Freezing one spin at a time: a lower bound for 4-aminobenzaldehyde in the Hubbard model

The molecule is C₇H₇NO, with the SMILES Nc1ccc(C=O)cc1. Its nine heavy atoms, numbered in that order, have one π orbital each, and the nine bonds are 1–2–…–7, 8–9, 2–9 and 5–8. The Hamiltonian is H = −t Σ hᵢⱼ + Σ εᵢnᵢ + U Σ nᵢ↑nᵢ↓, where hᵢⱼ = Σσ (c†ᵢσ cⱼσ + h.c.) hops along a bond. Here t = 1 and U = 2, so energies are in units of t. The site energy εᵢ is −2.5 on nitrogen 1, −1 on oxygen 7, and 0 elsewhere.

We bound E₀, the lowest energy of this finite lattice model with 10 π electrons, from below using only 9×9 matrices.

Bounds are rounded outwards (lower ones down, upper ones up), unless marked “about”. Gaps and percentages come from the printed numbers.

The Hückel levels are −2.9622, −2.1202, −1.5633, −1, −0.8518, 0.4318, 1, 1.4181 and 2.1477, so 10 free electrons close a shell below a gap of 1.2836. Minimizing the one-body part and the interaction separately gives about −15.00. From above, the best determinant found gives −10.962 and a Lanczos vector of spin 0 over 15,876 determinants gives E₀ ≤ −11.491, a correlation energy of 0.529.

Every multiplet has a state with five electrons of each spin. Write H = H↑ + H↓, where H↑ has the up spins' one-body terms and half of the interaction. The down electrons don't move in H↑ (a Falicov–Kimball model), so its minimum is found by freezing them on five atoms, raising those by 1, and filling the lowest five levels. H↓ has the same minimum. There are 126 patterns, in 76 symmetry classes, and all were bounded in interval arithmetic in <0.01 s. These are the lowest eight and the highest two. A bond is cut if just one of its ends holds a frozen electron.

frozen on | equivalent patterns | bonds cut | moving electrons there | energy ≥
{2, 4, 5, 6, 8} | 1 | 6 | 1.74 | −6.5292
{2, 3, 4, 6, 8} | 2 | 7 | 1.78 | −6.5132
{2, 3, 5, 6, 8} | 2 | 6 | 1.86 | −6.4330
{2, 3, 4, 6, 9} | 2 | 5 | 1.88 | −6.4182
{2, 3, 5, 6, 9} | 1 | 6 | 1.86 | −6.4057
{3, 4, 6, 8, 9} | 1 | 6 | 1.91 | −6.3919
{2, 3, 4, 5, 6} | 2 | 4 | 1.94 | −6.3878
{3, 4, 5, 6, 9} | 2 | 5 | 1.86 | −6.3866
{1, 3, 4, 7, 9} | 2 | 6 | 2.68 | −5.5234
{1, 3, 4, 5, 7} | 2 | 5 | 2.75 | −5.4938

With {2, 4, 5, 6, 8} frozen, the filled levels are −2.829, −1.561, −1.272, −0.618 and −0.249, and the next is 1.284. Before rounding, the filled levels add up to the table's first energy, so E₀ ≥ 2×(−6.5292) = −13.0584. That closes 55% of the distance from −15.00 to the upper bound and leaves 296% of the correlation energy.

Nothing yet makes the frozen and the moving electrons share one density, as the two spins do at Sᶻ = 0 in any multiplet. Adding Σ wᵢ(nᵢ↑ − nᵢ↓) to H↑ and subtracting it from H↓ leaves H unchanged, and keeps the halves mirror images. A moving electron now pays wᵢ and a frozen one −wᵢ. The table gives mean densities per spin and atom for the pattern above, each rounded on its own, and tuned values of w, with w₁ = 0.

equivalent atoms | frozen | moving | trial state | w
1 | 0 | 0.97 | 0.94 | 0
2 | 1 | 0.31 | 0.47 | −0.44
3, 9 | 0 | 0.70 | 0.52 | −0.35
4, 8 | 1 | 0.33 | 0.49 | −0.38
5 | 1 | 0.53 | 0.51 | −0.42
6 | 1 | 0.25 | 0.43 | −0.5
7 | 0 | 0.88 | 0.63 | −0.16

lowest patterns now | bonds cut | filled levels' sum ≥ | Σw over the pattern | energy ≥
{1, 2, 4, 6, 8} | 8 | −7.5615 | −1.7 | −5.8615
{1, 2, 4, 7, 8} | 7 | −7.2213 | −1.36 | −5.8613
{2, 4, 6, 7, 8} | 8 | −7.7165 | −1.86 | −5.8565
{3, 4, 5, 7, 9} | 6 | −7.5108 | −1.66 | −5.8508
{3, 4, 7, 8, 9} | 5 | −7.4691 | −1.62 | −5.8491
{1, 3, 5, 7, 9} | 9 | −7.1278 | −1.28 | −5.8478

So E₀ ≥ 2×(−5.8615) = −11.7230, and the gap shrinks by 85%, to 44% of the correlation energy. For other electron numbers N the same steps give:

U | N | a lowest pattern at w = 0 | bonds cut | E₀ ≥ | with tuned w | E₀ ≤ (determinant)
2 | 8 | {3, 4, 6, 8} | 6 | −13.457 | −12.108 | −11.364
2 | 12 | {2, 3, 4, 5, 8, 9} | 2 | −9.690 | −8.307 | −7.679